Slowest relaxation of a stirred mixture of 4 species

N particles react by
2A ⇌ 2D, k = 1 forward, 9 back
A + D ⇌ B + C, k = 1 forward, 3 back
2B ⇌ C + D, k = 1 forward, 1 back
B + C ⇌ 2C, k = 1 forward, 1 back
B + D ⇌ C + D, k = 1 forward, 1 back
at rates k·nn′/N, or k·n(n − 1)/N for like reactants. Bound the master equation's least nonzero decay rate Δ, over all compositions, as N → ∞.

All bounds are rounded outwards (lower ones down, upper ones up). The percentage width comes from the printed bounds.

Write dp/dt = −Hp/N. Detailed balance holds at A:B:C:D = 3:1:1:1, so H is similar to a sum of positive terms hᵢⱼ, one for each pair of particles. Two particles: H = [[2,−18], [−2,18]] on AA,DD; H = [[1,−3,0], [−1,4,−2], [0,−1,2]] on AD,BC,CC; H = [[2,0,−1], [0,1,−1], [−2,−1,2]] on BB,BD,CD; and H = 0 on any other pair. So a pair term has norm 20.

Upper bounds. The fractions obey a′ = −2a² − ad + 3bc + 18d², b′ = ad − 2b² − 4bc − bd + c² + 3cd, c′ = ad + b² − 2bc + bd − c² − 2cd, d′ = 2a² − ad + b² + 3bc − cd − 18d². Near an equilibrium, linear observables are eigenfunctions up to an error of order 1/√N, so each nonzero eigenvalue x of the linearized dynamics is at least Δ. Its matrix is minus the Jacobian. For example, by composition A:B:C:D,
3:1:1:1 has [[13,−3,−3,−33], [−1,9,−1,−5], [−1,−1,6,−2], [−11,−5,−2,40]]/6, x(18x³ − 204x² + 485x − 319) = 0, so Δ ≤ 1.1954.

Lower bounds. H² sums products of pair terms that coincide (≥ 0), share one particle (T) or are disjoint (R ≥ 0). If T + tR ≥ κH for n particles and some fixed t, averaging over the n-subsets of N particles gives T + tR(n − 3)/(N − 3) ≥ κH(N − 2)/(n − 2). For large N the left side is at most H², so Δ ≥ κ/(n − 2). For n = 3, κ is the least generalized eigenvalue away from the zero mode. On the classes of connected states on which H acts:
the 16 states connected to AAA: κ = −8.543
AAD,ABC,ACC,DDD: H = [[4,−3,0,−54], [−2,4,−2,0], [0,−1,2,0], [−2,0,0,54]], T = [[82,−9,0,−2052], [−6,3,0,108], [0,0,0,0], [−76,6,0,1944]], κ(κ² − 37κ + 32) = 0, κ = 0
That proves nothing.

Lower bounds on Δ as n grows. Knabe's version uses only the n-particle gap ε and the pair term's norm, and the other columns are κ/(n − 2):
n | largest matrix | gap ε of H ≥ | Knabe (ε − 20)/(n − 2) | t = 0 | t = 1 | t = 100 | seconds
3 | 16 | 0.05101 | none | fails (≈ −8.5) | fails (≈ −8.5) | fails (≈ −8.5) | 0.02
4 | 35 | 0.1467 | none | fails (≈ −4.7) | fails (≈ −3.7) | fails (≈ −1.6) | 0.02
5 | 56 | 0.386 | none | fails (≈ −2.8) | fails (≈ −2.1) | 0.457 | 0.03
7 | 120 | 0.9697 | none | fails (≈ −1.3) | fails (≈ −0.61) | 1.181 | 0.05
10 | 286 | 2.259 | none | fails (≈ −0.59) | fails (≈ −0.10) | 1.1884 | 0.2

So 1.1884 ≤ Δ ≤ 1.1954, a width of 0.59% of the upper bound. A worst state (uncertified) at n = 10, t = 100 has mean composition 46:16:23:15%, against 50:17:17:17% (100% in all before rounding) for the best equilibrium above.